A lower bound worked in full for FSiO⁻ with Si–O at 1.9 Å, (4e, 4o)

The model geometry is Cs, with these bond lengths in Å: Si–O 1.56; Si–F 1.71. Angle: F–Si–O 110°. From there Si–O is set to 1.9 Å, the pieces moving rigidly. H is the Coulomb Hamiltonian of 4 electrons in the 4 natural orbitals of a ¹A′ CASSCF/def2-SVP solution, with 14 inner orbitals (12 a′, 2 a″) kept full.

Orbitals (Cs labels; main atomic weights):
1 (a′): σ(Si–O); O 2p 71%, Si 3p 24%
2 (a″): π(Si–O); O 2p 73%, Si 3p 26%
3 (a″): π*(Si–O); Si 3p 64%, O 2p 27%
4 (a′): σ*(Si–O); Si 3p 49%, O 2p 21%, non-valence 12%

With E_pq = Σ_σ a†_pσ a_qσ, and leaving out the constant energy of the nuclei and inner orbitals, H = Σ h_pq E_pq + ½ Σ (pq|rs)(E_pq E_rs − δ_qr E_ps). The integrals below, rounded to whole millihartrees (mEh), define this finite model, whose lower bounds say nothing about the continuum. Those not related to them by permutation symmetry are zero.
h₁₁ = −1897, h₂₂ = −1642, h₃₃ = −1168, h₄₄ = −1179, h₁₄ = −421, h₂₃ = 496
(11|11) = 628, (22|22) = 518, (33|33) = 417, (44|44) = 566, (11|22) = 513, (11|33) = 440, (11|44) = 572, (22|33) = 439, (22|44) = 474, (33|44) = 437
(12|12) = 31, (13|13) = 15, (14|14) = 172, (23|23) = 163, (24|24) = 22, (34|34) = 29
(11|14) = 158, (11|23) = −158, (12|13) = −9, (12|24) = 8, (12|34) = −25, (13|24) = −17, (13|34) = 4, (14|22) = 134, (14|23) = −134, (14|33) = 84, (14|44) = 115, (22|23) = −173, (23|33) = −104, (23|44) = −118, (24|34) = −2

Enclose its lowest singlet energy E by a trial state and a certificate short enough to check.

Energy bounds are rounded outwards (lower ones down, upper ones up), and floors on eigenvalues and the certificate's constant are rounded down. Gaps come from the printed energies.

The determinant Φ with occupations |2200⟩ has E₀ = 2h₁₁ + 2h₂₂ + (11|11) + (22|22) + 4(11|22) − 2(12|12) = −3942. These orthogonal functions have its spin:
E₃₂E₄₁Φ, with squared norm 4 and coupling to Φ −2(13|24) + 4(14|23) = −502
E₃₂²Φ/2, with coupling to Φ (23|23) = 163, lies −2h₂₂ + 2h₃₃ − (22|22) + (33|33) − 4(11|22) + 4(11|33) + 2(12|12) − 2(13|13) = 587 above it
E₄₁²Φ/2, with coupling to Φ (14|14) = 172
E₃₁²E₄₂²Φ/4, with coupling to Φ 0
On Φ and these, H − E₀ has the lower triangle [0; −502, 4870; 163, −486, 587; 172, −486, 0, 1236; 0, −502, 172, 163, 1921]. The coefficients 1, 0.07, −0.2, −0.11, 0.04 give E ≤ −3942 − 93.853/1.0733 ≤ −4029.44. Full CI, which is numerically exact, gives E ≤ −4033.649, so the correlation energy E₀ − E is 91.649 mEh.

On 4 electrons, H is a sum over pairs of K = (h + h′)/3 + v, where h and h′ act on the pair's two electrons and v is their repulsion. A singlet has on average 3 singlet and 3 triplet pairs. Each costs at least K's lowest eigenvalue for its spin (the D condition). The normalized pair 11 has 2×(−1897)/3 + 628 = −636.7, and 12 has (−1897 − 1642)/3 + 513 ± 31. Here are K's blocks, as rounded lower triangles, each with a floor on its eigenvalues that was proved by exact elimination.
Singlet 11, 14, 22, 23, 33, 44: [−636.7; 25.0, −281.3; 31.0, 11.3, −576.7; −12.7, −42.0, −10.8, −334.7; 15.0, 5.7, 163.0, 86.7, −361.7; 172.0, −35.8, 22.0, −2.8, 29.0, −220.0] ≥ −708.5
Singlet 12, 13, 24, 34: [−635.7; −1.7, −566.7; 1.7, −159.0, −444.3; −151.0, −52.3, 45.3, −316.3] ≥ −700.0
Triplet 12, 13, 24, 34: [−697.7; 16.3, −596.7; 14.3, 109.0, −488.3; 117.0, 60.3, 49.3, −374.3] ≥ −735.7
Triplet 14, 23: [−625.3; −8.0, −660.7] ≥ −662.5
So E ≥ −3×708.5 − 3×735.7 = −4332.6, a gap of 326% of the correlation energy.

Holes give the Q condition. The full shell has the Fock elements F₁₁ = −1897 + 628 + 2×513 − 31 + 2×440 − 15 + 2×572 − 172 = 1563, F₂₂ = −1642 + 518 + 2×513 − 31 + 2×439 − 163 + 2×474 − 22 = 1512, F₃₃ = −1168 + 417 + 2×440 − 15 + 2×439 − 163 + 2×437 − 29 = 1674, F₄₄ = −1179 + 566 + 2×572 − 172 + 2×474 − 22 + 2×437 − 29 = 2130, F₁₄ = 276 and F₂₃ = −322, and the energy tr(h + F) = 993. Its 4 holes have −F for h and the same repulsion, and form 3 singlet and 3 triplet pairs.
Singlet 11, 14, 22, 23, 33, 44: [−414.0; 93.3, −487.0; 31.0, 11.3, −490.0; −12.7, −42.0, −92.9, −460.0; 15.0, 5.7, 163.0, 4.7, −699.0; 172.0, 32.5, 22.0, −2.8, 29.0, −854.0] ≥ −915.8
Singlet 12, 13, 24, 34: [−481.0; −59.7, −624.0; 50.0, −159.0, −718.0; −151.0, −4.0, −12.7, −802.0] ≥ −867.0
Triplet 12, 13, 24, 34: [−543.0; −41.7, −654.0; −34.0, 109.0, −762.0; 117.0, 12.0, −8.7, −860.0] ≥ −901.7
Triplet 14, 23: [−831.0; −8.0, −786.0] ≥ −832.4
So E ≥ 993 − 3×915.8 − 3×901.7 = −4459.5, a gap of 465%.

Subtracting squares first does better. Let γ_pq = ⟨E_pq⟩ and Γ_pq,rs = Σ_στ ⟨a†_pσ a†_qτ a_sτ a_rσ⟩ = Γ_qp,sr = Γ_rs,pq in a real state, so that ⟨H⟩ = Σ h_pq γ_pq + ½ Σ (pr|qs) Γ_pq,rs. ‖B‖² is ⟨B†B⟩ summed over any spin components, P†_pq = a†_p↑a†_q↓ + a†_q↑a†_p↓ (one term if p = q), and T†_pq creates a normalized triplet pair.
s₁ = ‖E₂₃ − 0.68E₁₄ + 0.34E₃₂ − 0.25E₄₁‖² = 0.0625γ₁₁ + 0.1156γ₂₂ + γ₃₃ + 0.4624γ₄₄ + 0.5249Γ₁₄,₄₁ + 1.1156Γ₂₃,₃₂ + 0.34Γ₁₁,₄₄ − 0.9624Γ₁₂,₄₃ − 1.53Γ₁₃,₄₂ + 0.68Γ₂₂,₃₃
s₂ = ‖T†₁₄‖² = 3 − 1.5γ₁₁ − 1.5γ₄₄ + 0.5Γ₁₄,₁₄ − 0.5Γ₁₄,₄₁
s₃ = ‖P†₂₂ + 0.86P†₁₁ + 0.26P†₃₃ + 0.17P†₄₄‖² = 1.8361 − 0.7396γ₁₁ − γ₂₂ − 0.0676γ₃₃ − 0.0289γ₄₄ + 0.3698Γ₁₁,₁₁ + 0.5Γ₂₂,₂₂ + 0.0338Γ₃₃,₃₃ + 0.01445Γ₄₄,₄₄ + 0.86Γ₁₁,₂₂ + 0.2236Γ₁₁,₃₃ + 0.1462Γ₁₁,₄₄ + 0.26Γ₂₂,₃₃ + 0.17Γ₂₂,₄₄ + 0.0442Γ₃₃,₄₄
s₄ = ‖P†₂₂ − 0.34P†₂₃ + 0.2P†₃₃ + 0.07P†₁₄‖² = 1.281 − 0.0049γ₁₁ − 1.1156γ₂₂ − 0.1556γ₃₃ − 0.0049γ₄₄ + 0.816γ₂₃ + 0.0049Γ₁₄,₁₄ + 0.0049Γ₁₄,₄₁ + 0.5Γ₂₂,₂₂ + 0.1156Γ₂₃,₂₃ + 0.1156Γ₂₃,₃₂ + 0.02Γ₃₃,₃₃ + 0.14Γ₁₄,₂₂ − 0.0476Γ₁₄,₂₃ − 0.0476Γ₁₄,₃₂ + 0.028Γ₁₄,₃₃ − 0.68Γ₂₂,₂₃ + 0.2Γ₂₂,₃₃ − 0.136Γ₂₃,₃₃
s₅ = ‖P†₁₂ − 0.35P†₁₃ − 0.14P†₃₄‖² = 2.2842 − 1.1225γ₁₁ − γ₂₂ − 0.1421γ₃₃ − 0.0196γ₄₄ − 0.098γ₁₄ + 0.7γ₂₃ + Γ₁₂,₁₂ + Γ₁₂,₂₁ + 0.1225Γ₁₃,₁₃ + 0.1225Γ₁₃,₃₁ + 0.0196Γ₃₄,₃₄ + 0.0196Γ₃₄,₄₃ − 0.7Γ₁₂,₁₃ − 0.7Γ₁₂,₃₁ − 0.28Γ₁₂,₃₄ − 0.28Γ₁₂,₄₃ + 0.098Γ₁₃,₃₄ + 0.098Γ₁₃,₄₃
s₆ = ‖E₁₄ − 0.23E₃₃ − 0.17E₃₂ + 0.14E₄₁‖² = 0.0196γ₁₁ + 0.0289γ₂₂ + 0.0529γ₃₃ + γ₄₄ + 0.0782γ₂₃ + 1.0196Γ₁₄,₄₁ + 0.0289Γ₂₃,₃₂ + 0.0529Γ₃₃,₃₃ + 0.28Γ₁₁,₄₄ − 0.34Γ₁₂,₄₃ − 0.0476Γ₁₃,₄₂ − 0.5244Γ₁₃,₄₃ + 0.0782Γ₂₃,₃₃
s₇ = ‖P†₁₁ + 0.23P†₁₄ + 0.14P†₄₄ − 0.07P†₂₃‖² = 1.1352 − 1.0529γ₁₁ − 0.0049γ₂₂ − 0.0049γ₃₃ − 0.0725γ₄₄ − 0.5244γ₁₄ + 0.5Γ₁₁,₁₁ + 0.0529Γ₁₄,₁₄ + 0.0529Γ₁₄,₄₁ + 0.0049Γ₂₃,₂₃ + 0.0049Γ₂₃,₃₂ + 0.0098Γ₄₄,₄₄ + 0.46Γ₁₁,₁₄ − 0.14Γ₁₁,₂₃ + 0.14Γ₁₁,₄₄ − 0.0322Γ₁₄,₂₃ − 0.0322Γ₁₄,₃₂ + 0.0644Γ₁₄,₄₄ − 0.0196Γ₂₃,₄₄
s₈ = ‖P†₁₃ + 0.34P†₁₂ − 0.08P†₃₄‖² = 2.244 − 1.1156γ₁₁ − 0.1156γ₂₂ − 1.0064γ₃₃ − 0.0064γ₄₄ + 0.16γ₁₄ − 0.68γ₂₃ + 0.1156Γ₁₂,₁₂ + 0.1156Γ₁₂,₂₁ + Γ₁₃,₁₃ + Γ₁₃,₃₁ + 0.0064Γ₃₄,₃₄ + 0.0064Γ₃₄,₄₃ + 0.68Γ₁₂,₁₃ + 0.68Γ₁₂,₃₁ − 0.0544Γ₁₂,₃₄ − 0.0544Γ₁₂,₄₃ − 0.16Γ₁₃,₃₄ − 0.16Γ₁₃,₄₃

In ⟨H⟩ − 158.8s₁ − 38.4s₂ − 32s₃ − 89s₄ − 51.3s₅ − 206s₆ − 132s₇ − 35.3s₈, these coefficients change:
constant: −3×38.4 − 1.8361×32 − 1.281×89 − 2.2842×51.3 − 1.1352×132 − 2.244×35.3 ≥ −634.21
γ₁₁: −1897 − 0.0625×158.8 + 1.5×38.4 + 0.7396×32 + 0.0049×89 + 1.1225×51.3 − 0.0196×206 + 1.0529×132 + 1.1156×35.3 ≈ −1593.31
γ₂₂: −1642 − 0.1156×158.8 + 32 + 1.1156×89 + 51.3 − 0.0289×206 + 0.0049×132 + 0.1156×35.3 ≈ −1478.99
γ₃₃: −1168 − 158.8 + 0.0676×32 + 0.1556×89 + 0.1421×51.3 − 0.0529×206 + 0.0049×132 + 1.0064×35.3 ≈ −1278.22
γ₄₄: −1179 − 0.4624×158.8 + 1.5×38.4 + 0.0289×32 + 0.0049×89 + 0.0196×51.3 − 206 + 0.0725×132 + 0.0064×35.3 ≈ −1388.67
γ₁₄: −842 + 0.098×51.3 + 0.5244×132 − 0.16×35.3 ≈ −773.4
γ₂₃: 992 − 0.816×89 − 0.7×51.3 − 0.0782×206 + 0.68×35.3 ≈ 891.36
Γ₁₁,₁₁: 314 − 0.3698×32 − 0.5×132 ≈ 236.17
Γ₁₂,₁₂: 513 − 51.3 − 0.1156×35.3 ≈ 457.62
Γ₁₂,₂₁: 31 − 51.3 − 0.1156×35.3 ≈ −24.38
Γ₁₃,₁₃: 440 − 0.1225×51.3 − 35.3 ≈ 398.42
Γ₁₃,₃₁: 15 − 0.1225×51.3 − 35.3 ≈ −26.58
Γ₁₄,₁₄: 572 − 0.5×38.4 − 0.0049×89 − 0.0529×132 ≈ 545.38
Γ₁₄,₄₁: 172 − 0.5249×158.8 + 0.5×38.4 − 0.0049×89 − 1.0196×206 − 0.0529×132 ≈ −109.61
Γ₂₂,₂₂: 259 − 0.5×32 − 0.5×89 = 198.5
Γ₂₃,₂₃: 439 − 0.1156×89 − 0.0049×132 ≈ 428.06
Γ₂₃,₃₂: 163 − 1.1156×158.8 − 0.1156×89 − 0.0289×206 − 0.0049×132 ≈ −31.05
Γ₃₃,₃₃: 208.5 − 0.0338×32 − 0.02×89 − 0.0529×206 ≈ 194.74
Γ₃₄,₃₄: 437 − 0.0196×51.3 − 0.0064×35.3 ≈ 435.77
Γ₃₄,₄₃: 29 − 0.0196×51.3 − 0.0064×35.3 ≈ 27.77
Γ₄₄,₄₄: 283 − 0.01445×32 − 0.0098×132 ≈ 281.24
Γ₁₁,₁₄: 316 − 0.46×132 = 255.28
Γ₁₁,₂₂: 31 − 0.86×32 = 3.48
Γ₁₁,₂₃: −18 + 0.14×132 = 0.48
Γ₁₁,₃₃: 15 − 0.2236×32 ≈ 7.84
Γ₁₁,₄₄: 172 − 0.34×158.8 − 0.1462×32 − 0.28×206 − 0.14×132 ≈ 37.17
Γ₁₂,₁₃: −316 + 0.7×51.3 − 0.68×35.3 ≈ −304.09
Γ₁₂,₃₁: −18 + 0.7×51.3 − 0.68×35.3 ≈ −6.09
Γ₁₂,₃₄: −34 + 0.28×51.3 + 0.0544×35.3 ≈ −17.72
Γ₁₂,₄₃: −268 + 0.9624×158.8 + 0.28×51.3 + 0.34×206 + 0.0544×35.3 ≈ −28.85
Γ₁₃,₃₄: 8 − 0.098×51.3 + 0.16×35.3 ≈ 8.62
Γ₁₃,₄₂: −268 + 1.53×158.8 + 0.0476×206 ≈ −15.23
Γ₁₃,₄₃: 168 − 0.098×51.3 + 0.5244×206 + 0.16×35.3 ≈ 276.65
Γ₁₄,₂₂: 16 − 0.14×89 = 3.54
Γ₁₄,₂₃: −50 + 0.0476×89 + 0.0322×132 ≈ −41.51
Γ₁₄,₃₂: −34 + 0.0476×89 + 0.0322×132 ≈ −25.51
Γ₁₄,₃₃: 8 − 0.028×89 ≈ 5.51
Γ₁₄,₄₄: 230 − 0.0644×132 ≈ 221.5
Γ₂₂,₂₃: −346 + 0.68×89 = −285.48
Γ₂₂,₃₃: 163 − 0.68×158.8 − 0.26×32 − 0.2×89 ≈ 28.9
Γ₂₂,₄₄: 22 − 0.17×32 = 16.56
Γ₂₃,₃₃: −208 + 0.136×89 − 0.0782×206 ≈ −212.01
Γ₂₃,₄₄: −4 + 0.0196×132 ≈ −1.41
Γ₃₃,₄₄: 29 − 0.0442×32 ≈ 27.59
Sharing each, unrounded, among its equal moments gives new integrals, and a new K.
Singlet 11, 14, 22, 23, 33, 44: [−589.87; −1.78, −558.22; 3.48, 2.50, −589.00; 0.34, −33.51, 8.23, −522.05; 7.84, 3.89, 28.90, 60.19, −462.67; 37.17, −25.67, 16.56, −1.00, 27.59, −363.29] ≥ −596.30
Singlet 12, 13, 24, 34: [−590.86; −6.53, −585.35; 13.10, −32.62, −459.89; −23.28, 13.73, 28.56, −425.43] ≥ −596.28
Triplet 12, 13, 24, 34: [−542.10; −0.44, −532.18; 2.90, −17.38, −503.89; 5.57, −5.11, 32.56, −480.96] ≥ −542.62
Triplet 14, 23: [−339.00; −8.00, −459.96] ≥ −460.49
So E ≥ −634.21 − 3×596.30 − 3×542.62 = −4050.97, a gap of 19%, and with the short trial state −4050.97 ≤ E ≤ −4029.44.

What each square buys, with the weights optimized afresh each time:
square | E ≥ with those up to it | E ≥ with all but it
s₁ | −4202.2 | −4231.2
s₂ | −4165.5 | −4083.7
s₃ | −4142.1 | −4100.0
s₄ | −4123.0 | −4102.6
s₅ | −4112.0 | −4112.4
s₆ | −4074.4 | −4100.6
s₇ | −4068.0 | −4074.4
s₈ | −4050.6 | −4068.0

A semidefinite program over all squares of aa, a†a† and a†a (DQG) certifies −4037.22 (a gap of 3.9%, in 0.03 s). Adding T1 and T2′, the sums of two squares of cubic operators whose three-electron terms cancel, gives −4034.197 (a gap of 0.60%, in 0.06 s).